Branching on symmetry in a 2-RDM bound: 6 electrons in 7 orbitals of vinylborane

Vinylborane (C₂H₅B, SMILES C=CB, with its heavy atoms numbered from the left). Bond lengths in Å: C1–C2 1.33; B–H7, B–H8 1.17. We keep 6 electrons in 7 atom-centred combinations of RHF/cc-pVDZ orbitals, and freeze the other 16. They are 1 = sp(B→H8), 2 = s(H8), 3 = sp(B→H7), 4 = s(H7), 5 = p(C1), 6 = p(C2), 7 = p(B).

H = Σ h_pq E_pq + ½ Σ (pq|rs)(E_pq E_rs − δ_qr E_ps), where E_pq = a_p†a_q + b_p†b_q, and a and b annihilate up and down electrons. Our bounds are for this finite model, defined by these rounded integrals, with h_pq = h_qp, (pq|rs) = (qp|rs) = (rs|pq) and all others zero. Repulsion integrals under 2 were replaced by their mean field. All energies are in millihartree.
h11 = −2007, h22 = −1763, h33 = −2021, h44 = −1800, h55 = −1345, h66 = −1602, h77 = −1917, h12 = −385, h13 = −73, h14 = −18, h23 = −28, h24 = −46, h34 = −391, h56 = −141, h57 = 16, h67 = −80
(11|11) = 644, (11|22) = 468, (11|33) = 524, (11|44) = 344, (11|55) = 183, (11|66) = 277, (11|77) = 495, (22|22) = 832, (22|33) = 344, (22|44) = 242, (22|55) = 144, (22|66) = 211, (22|77) = 344, (33|33) = 641, (33|44) = 467, (33|55) = 197, (33|66) = 278, (33|77) = 494, (44|44) = 829, (44|55) = 177, (44|66) = 212, (44|77) = 345, (55|55) = 605, (55|66) = 336, (55|77) = 193, (66|66) = 622, (66|77) = 287, (77|77) = 491
(12|12) = 13, (13|13) = 54, (14|14) = 8, (17|17) = 59, (23|23) = 8, (27|27) = 4, (34|34) = 13, (37|37) = 60, (47|47) = 4, (56|56) = 7, (67|67) = 4
(11|12) = 9, (11|13) = 17, (11|14) = 21, (11|24) = −4, (11|34) = −17, (11|56) = −3, (11|57) = −4, (11|67) = −12, (22|12) = 14, (22|13) = 16, (22|14) = 17, (22|23) = −33, (22|24) = −4, (22|34) = −12, (22|56) = −2, (22|57) = −3, (22|67) = −7, (33|12) = −17, (33|13) = 17, (33|23) = 21, (33|24) = −3, (33|34) = 10, (33|56) = −2, (33|57) = −2, (33|67) = −11, (44|12) = −12, (44|13) = 16, (44|14) = −33, (44|23) = 17, (44|24) = −4, (44|34) = 15, (44|67) = −6, (55|12) = −7, (55|13) = −16, (55|23) = 8, (55|56) = −13, (55|57) = −3, (66|12) = −8, (66|13) = −29, (66|14) = 9, (66|23) = 10, (66|34) = −8, (66|56) = −13, (66|67) = −10, (77|12) = −7, (77|13) = 8, (77|14) = 9, (77|23) = 10, (77|24) = −3, (77|34) = −7, (77|56) = −2, (77|57) = −3, (77|67) = −6
(12|13) = 5, (12|23) = −4, (13|14) = −6, (13|23) = −6, (13|24) = −2, (13|34) = 5, (13|67) = −5, (14|23) = −2, (14|34) = −4, (16|17) = −5, (16|37) = −5, (17|27) = 2, (17|36) = −4, (17|37) = 29, (17|47) = 2, (23|34) = 2, (27|37) = 2, (36|37) = −4, (37|47) = 2

We want a narrow window on the energy E of the lowest singlet. Does symmetry help more than further positivity conditions? The variational 2-RDM (two-electron reduced density matrix) lower bound, or bootstrap, is a semidefinite program. Its unknowns are the one- and two-body moments (expectation values), and it minimizes ⟨H⟩ under conditions that the true state meets. The moments that it finds, the minimizer, need not be those of any state. They can be taken real, and averaged over spin rotations and the changes of orbitals' signs that leave H unchanged. We start with the sum rules ⟨N⟩ = 6, ⟨E_pq N⟩ = 6⟨E_pq⟩ and ⟨S²⟩ = 0, and with ⟨O†O⟩ ≥ 0 for every O that removes two electrons (the P condition), adds two (Q) or moves one (G). Our plan from the start is to branch on a symmetry. In the first step we compare that with some cheap conditions, and then we set a target for the gap. At each later step we try further conditions, going on to larger ones, up to a limit, if none gains much. We shortlist them by their results, and from that list keep the cheapest that meets the target, or else the cheapest that gains at least nine tenths as much as the best.

For orbital 1, say, α1 = a1†a1, β1 = b1†b1, α1′ = 1 − α1, n1 = E11, q1 = n1 − 1, S1 is its spin, and s1 projects on single occupation. A configuration lists the number of electrons in each orbital. The upper bound comes from a trial state, here the lowest singlet eigenvector, at −7795.656. Its main configurations, with their weights rounded down, are 1111110 20.3%, 1102110 7.5%, 0211110 7.4%, 2011110 7.2%, 1120110 7.1%, 1111020 5.2%. Numbers are computed in floating point unless they are called proved. Proved bounds are rounded outwards. Unproved energies and gains can be off by 1 in their last digit, as we round them so that they add up. Working uses the printed numbers, an expectation value given without working uses the unrounded moments, and a 0 may be a small number rounded.

Step 1. P, Q and G give −7799.100, which leaves a gap of 3.444. We show a few of the moments, rounded, in units of 10⁻⁴. We mostly pick ones that differ a lot from the trial state's, or that a test below depends on.
moment | meaning | trial state | minimizer
q5 | excess electrons in p(C1) | −882 | −945
q6 | excess electrons in p(C2) | −358 | −388
S1·S7 | spin correlation of sp(B→H8) and p(B) | 21 | 63
S3·S7 | spin correlation of sp(B→H7) and p(B) | 23 | 76
S4·S7 | spin correlation of s(H7) and p(B) | −24 | −70
E31 | an electron from sp(B→H8) to sp(B→H7) | −230 | −199
E76 | an electron from p(C2) to p(B) | 3433 | 3519
Against the trial state, the minimizer changes the terms of H that move no electrons by −3.35. Among the others, it saves most on moving an electron from p(C2) to p(B) (−1.81), then an electron from sp(B→H8) to sp(B→H7) (−1.37), then two electrons from sp(B→H8) and sp(B→H7) to p(B) (−0.66).

To find the numbered tests, we scan thousands of simple inequalities at the minimizer, and pick a few that it breaks, favouring short ones with a large estimated gain.

(1) X = −q5 − q6, or 2 less the electrons in p(C1) and p(C2), takes integer values, so X² ≥ X.
⟨X⟩ = ⟨−q5 − q6⟩ = −(−945) − (−388) = 1333
⟨X²⟩ = ⟨2 − s5 − s6 + 2 q5q6⟩ = 20000 − 6818 − 6515 + 2(−2682) = 1303
⟨½X(X − 1)⟩ = ½(1303) − ½(1333) = −15, which is impossible. The trial state gives 9.6.

Erdahl's T1 condition is ⟨O†O + OO†⟩ ≥ 0 for any sum O of products of three annihilators. The three-body terms cancel. T2 is like T1, but for products of a creator followed by two annihilators. T2′ extends T2 by letting each of its two squares add its own single annihilators, on any of the same orbitals, to O. Braces limit O to some orbitals. Three sets in braces give the orbitals for each of O's three factors. We can ask that a few orbitals have a positive reduced density matrix, with only the electron numbers and spins that the other orbitals can complete. Its higher moments are new unknowns, shared with any other condition on those orbitals.
A condition's cost is its number of Lagrange multipliers: one for an equation or inequality, and r(r + 1)/2 for each spin block with r rows, which makes 3724 for P, Q and G. Its least eigenvalue is that of its matrix at the current minimizer, in the moments' units, with a row for each distinct product of operators. Its gain is the rise in the bound when we add it and solve again. A density matrix has a row for each allowed state. Higher moments are chosen to make the least eigenvalue as large as possible, even where kept conditions share them.
To search for good orbitals for a type of condition, we estimate the gains of many choices, solve with up to three of the most promising, and list the best. Other candidates may just take the orbitals of a numbered test. In all we solve with 12 conditions, and list 5.
condition | cost | least eigenvalue | gain
density matrix of {5,6} | 15 | −2.8 | 0.164
T1 on {5,6,7} | 37 | −26 | 0.509
T2′ on {1,2} | 81 | 3.1 | 0.000
T1 on {3,5,6,7} | 220 | −27 | 0.512
T2 on {1,2,4}†{1,3}{2,4} | 378 | −10 | 0.269

Now consider symmetry. Every term of H changes the number of electrons in {5,6,7} by an even amount, so an eigenstate can be taken to have a definite parity there, which is that of the number of singly occupied orbitals.
{5,6,7} is even in the trial state, which requires four inequalities. The minimizer does worst on −s5 + s6 + s7 ≥ 0, with ⟨−s5 + s6 + s7⟩ = −6818 + 6515 + 1324 = 1021, which passes this test.

We can add the density matrix of such a set with both parities, or branch: solve once with only its even states and once with only its odd ones, and take the lower of the two bounds.
orbitals | both parities | even | odd | gain
{5,6,7} | −7798.453 | −7798.329 | −7550.539 | 0.771
As planned, we branch on {5,6,7}, which gains more than the best of the conditions above, though we put a low cap on their cost. The density matrix with both parities already gives 0.647 of that gain. Adding all of T1 instead would gain 2.649 at a cost of 6958. The odd branch is already above the trial state, so only the even one needs more work, and its gap is 2.673. We set a target of 0.3. From now on, a density matrix keeps only the states that can occur in that branch.

Step 2.
moment | meaning | trial state | minimizer
S3·S5 | spin correlation of sp(B→H7) and p(C1) | −16 | −56
S3·S7 | spin correlation of sp(B→H7) and p(B) | 23 | 60
S4·S5 | spin correlation of s(H7) and p(C1) | 16 | 53
E31 | an electron from sp(B→H8) to sp(B→H7) | −230 | −211
E76 | an electron from p(C2) to p(B) | 3433 | 3493

Doublet or quartet limits O to that spin.
We solve with 20 conditions, and list 8.
condition | cost | least eigenvalue | gain
quartet T2 on {1,2,3} | 45 | −3.6 | 0.057
quartet T1 on {1,3,4,5,6,7} | 210 | −17 | 0.033
T1 on {3,5,6,7} | 220 | 0.03 | 0.000
T2 on {1,2,3,4}†{4}{1,2,3} | 378 | −13 | 0.281
T2′ on {1,2,4}†{4}{1,2,3} | 396 | −12 | 0.183
density matrices of {1,2,3}, {1,2,4}, {1,3,4} and {2,3,4} | 420 | −0.58 | 0.793
T2 on {1,2,4}†{2,4}{1,2,3} | 681 | −12 | 0.492
T1 on {1,2,3,4,7} | 875 | −19 | 1.286
We keep T1 on {1,2,3,4,7}, and the gap falls to 1.387.

Step 3.
moment | meaning | trial state | minimizer
S1·S6 | spin correlation of sp(B→H8) and p(C2) | −8 | −34
S4·S7 | spin correlation of s(H7) and p(B) | −24 | −49
E76 | an electron from p(C2) to p(B) | 3433 | 3478
E65q3 | an electron from p(C1) to p(C2), times excess electrons in sp(B→H7) | −115 | −155
E65q4 | an electron from p(C1) to p(C2), times excess electrons in s(H7) | 98 | 34

(2) This tests the amplitude for moving an electron from p(C1) to p(C2) with the T2 operators u = b5†a3a4 and v = b6†a3a4, writing (u,v) for ⟨u†v + vu†⟩.
(u,u) = ⟨α3α4β5′ + α3′α4′β5⟩ = ⟨¼ + ¼ q3q4 − ¼ q3q5 − ¼ q4q5 + ⅓ S3·S4 + ⅓ S3·S5 + ⅓ S4·S5⟩ = 2500 + ¼(−4164) − ¼(129) − ¼(−122) + ⅓(−4349) + ⅓(−26) + ⅓(22) = 6.25
(v,v) = ⟨α3α4β6′ + α3′α4′β6⟩ = ⟨¼ + ¼ q3q4 − ¼ q3q6 − ¼ q4q6 + ⅓ S3·S4 + ⅓ S3·S6 + ⅓ S4·S6⟩ = 2500 + ¼(−4164) − ¼(−50) − ¼(42) + ⅓(−4349) + ⅓(−22) + ⅓(24) = 12
(u,v) = ⟨b6†b5 − b6†b5α3 − b6†b5α4⟩ = ⟨−⅙ E65 − ⅓ E65q3 − ⅓ E65q4 − ⅙ E35E63 − ⅙ E45E64⟩ = −⅙(8646) − ⅓(−155) − ⅓(34) − ⅙(−4202) − ⅙(−4391) = 31.5
For O = u − v, (O,O) = 6.25 + 12 − 2(31.5) ≈ −45, which is impossible. The trial state gives 8.2. Mixing in 45/53.2 ≈ 85% of the trial state would repair it, so alone it can close at most that much of the gap.

We solve with 13 conditions, and list 7.
condition | cost | least eigenvalue | gain
(2) alone | 1 | – | 0.010
quartet T2 on {1,2,3,4} | 300 | −10 | 0.369
density matrices of {1,2,3}, {1,2,4}, {1,3,4} and {2,3,4} | 420 | −0.25 | 0.220
quartet T1 | 630 | −32 | 0.076
T2 on {1,2,3,4}†{1,3}{2,4} | 664 | −7.9 | 0.291
density matrix of {3,4,5,6} | 861 | −1.0 | 0.060
T2′ on {1,2,3,4}†{1,4}{2,3} | 956 | −9.2 | 0.297
We keep quartet T2 on {1,2,3,4}, and the gap falls to 1.018.

Step 4.
moment | meaning | trial state | minimizer
S3·S7 | spin correlation of sp(B→H7) and p(B) | 23 | 54
S4·S7 | spin correlation of s(H7) and p(B) | −24 | −56
E76 | an electron from p(C2) to p(B) | 3433 | 3476
E65q4 | an electron from p(C1) to p(C2), times excess electrons in s(H7) | 98 | 42
E35E63 | electrons from p(C1) to sp(B→H7) and from sp(B→H7) to p(C2) | −4254 | −4188
Against the trial state, the minimizer changes the terms of H that move no electrons by −0.89. Among the others, it saves most on moving an electron from p(C2) to p(B) (−0.86), then an electron from sp(B→H8) to sp(B→H7) (−0.51).

(3) This tests the amplitude for moving an electron from p(C1) to p(C2) with the T2 operators u = a5†a3a4 and v = a6†a3a4.
(u,u) = ⟨α3α4α5′ + α3′α4′α5⟩ = ⟨¼ + ¼ q3q4 − ¼ q3q5 − ¼ q4q5 + ⅓ S3·S4 − ⅓ S3·S5 − ⅓ S4·S5⟩ = 2500 + ¼(−4169) − ¼(126) − ¼(−120) + ⅓(−4345) − ⅓(−35) − ⅓(30) ≈ 9.6
(v,v) = ⟨α3α4α6′ + α3′α4′α6⟩ = ⟨¼ + ¼ q3q4 − ¼ q3q6 − ¼ q4q6 + ⅓ S3·S4 − ⅓ S3·S6 − ⅓ S4·S6⟩ = 2500 + ¼(−4169) − ¼(−51) − ¼(43) + ⅓(−4345) − ⅓(−20) − ⅓(23) ≈ 10.4
(u,v) = ⟨a6†a5 − a6†a5α3 − a6†a5α4⟩ = ⟨⅙ E65 − ⅙ E65q3 − ⅙ E65q4 + ⅙ E35E63 + ⅙ E45E64⟩ = ⅙(8647) − ⅙(−167) − ⅙(42) + ⅙(−4188) + ⅙(−4401) = 30.5
For O = u − v, (O,O) = 9.6 + 10.4 − 2(30.5) = −41, which is impossible. The trial state gives 8.3. So alone it can close at most 41/49.3 ≈ 83% of the gap.

We solve with 27 conditions, and list 12. From a long list like this one we also drop some at random, but never the best of all.
condition | cost | least eigenvalue | gain
(3) alone | 1 | – | 0.012
quartet T1 on {1,2,3,4,5,6} | 210 | −28 | 0.022
quartet T2 on {3,4,5,6} | 300 | −24 | 0.013
quartet T1 | 630 | −32 | 0.063
density matrix of {1,3,4,7} | 866 | −0.11 | 0.218
T2′ on {5,6}†{1,2,3}{1,2,4} | 898 | −33 | 0.029
T2′ on {1,2,3,4}†{1,4}{2,3} | 956 | 0.14 | 0.000
T2′ on {5,6}†{1,2,3,4}{1,2,3,4} | 1068 | −33 | 0.031
quartet T2 on {1,2,3,4,5,6}†{1,3,4,5}{2,3,4,5} | 1830 | −33 | 0.098
T1 on {2,3,4,5,6,7} | 2695 | −37 | 0.111
T2′ on {1,3,4,7} | 2928 | −3.8 | 0.079
quartet T2 on {1,2,3,4,5,6,7}†{1,3,4,5,6}{2,3,4,5,6} | 5565 | −35 | 0.459
The last addition has cut the gain of T2′ on {1,2,3,4}†{1,4}{2,3} from 0.297 to 0.000. We keep quartet T2 on {1,2,3,4,5,6,7}†{1,3,4,5,6}{2,3,4,5,6}, and the gap falls to 0.559.

Step 5.
moment | meaning | trial state | minimizer
S2·S7 | spin correlation of s(H8) and p(B) | −22 | −28
S3·S7 | spin correlation of sp(B→H7) and p(B) | 23 | 29
S4·S7 | spin correlation of s(H7) and p(B) | −24 | −30
E31 | an electron from sp(B→H8) to sp(B→H7) | −230 | −225
E76 | an electron from p(C2) to p(B) | 3433 | 3454

We solve with 10 conditions, and list 6.
condition | cost | least eigenvalue | gain
density matrix of {1,3,4,7} | 866 | −0.06 | 0.071
quartet T2 on {1,3,4,6,7} | 1275 | −1.5 | 0.003
T1 on {1,2,3,4,6,7} | 2695 | −2.0 | 0.034
all of T1 | 6958 | −8.9 | 0.129
quartet T2 | 10878 | −8.8 | 0.192
T2 on {1,2,3,4,7}†{1,3,4,7}{1,2,3,4,6,7} | 15365 | −4.3 | 0.112
We keep quartet T2, and the gap falls to 0.367.

Step 6.
moment | meaning | trial state | minimizer
S1·S6 | spin correlation of sp(B→H8) and p(C2) | −8 | −13
S3·S7 | spin correlation of sp(B→H7) and p(B) | 23 | 28
S4·S7 | spin correlation of s(H7) and p(B) | −24 | −29
E31 | an electron from sp(B→H8) to sp(B→H7) | −230 | −226
E76 | an electron from p(C2) to p(B) | 3433 | 3445

We solve with 7 conditions, and list 4.
condition | cost | least eigenvalue | gain
density matrix of {1,2,3,4} | 462 | −0.13 | 0.059
quartet T2 on {1,2,3,4,5,6} | 4095 | 0.11 | 0.000
all of T1 | 6958 | −2.3 | 0.045
T2′ on {1,2,4,6,7}†{1,3,4,7}{1,2,3,4,7} | 10053 | −4.7 | 0.146
We keep T2′ on {1,2,4,6,7}†{1,3,4,7}{1,2,3,4,7}, and the gap falls to 0.221.

That meets the target. Without branching, the same additions and the density matrix of {5,6,7} with both parities would leave 0.228. For comparison, the even branch would leave 0.632 with all of T1 at a cost of 6958, or 0.023 with all of T2′ at a cost of 74781.

For the conditions that we kept, the Lagrange multipliers write H as a constant plus terms with nonnegative expectation values (a sum-of-squares certificate, too long to print). Rounding them and the trial state, checking in exact arithmetic and rounding the result outwards proves that the odd branch is at least −7550.540, and that −7795.878 ≤ E ≤ −7795.656.
Evaluating the certificate in the trial state shows where the remaining gap is, rounded so as to add up: 0.011 in P, 0.004 in Q, 0.063 in G, 0.005 in the density matrix of {5,6,7}, 0.016 in T1 on {1,2,3,4,7}, 0.069 in quartet T2 and 0.053 in T2′ on {1,2,4,6,7}†{1,3,4,7}{1,2,3,4,7}. The other conditions have under 0.001 each.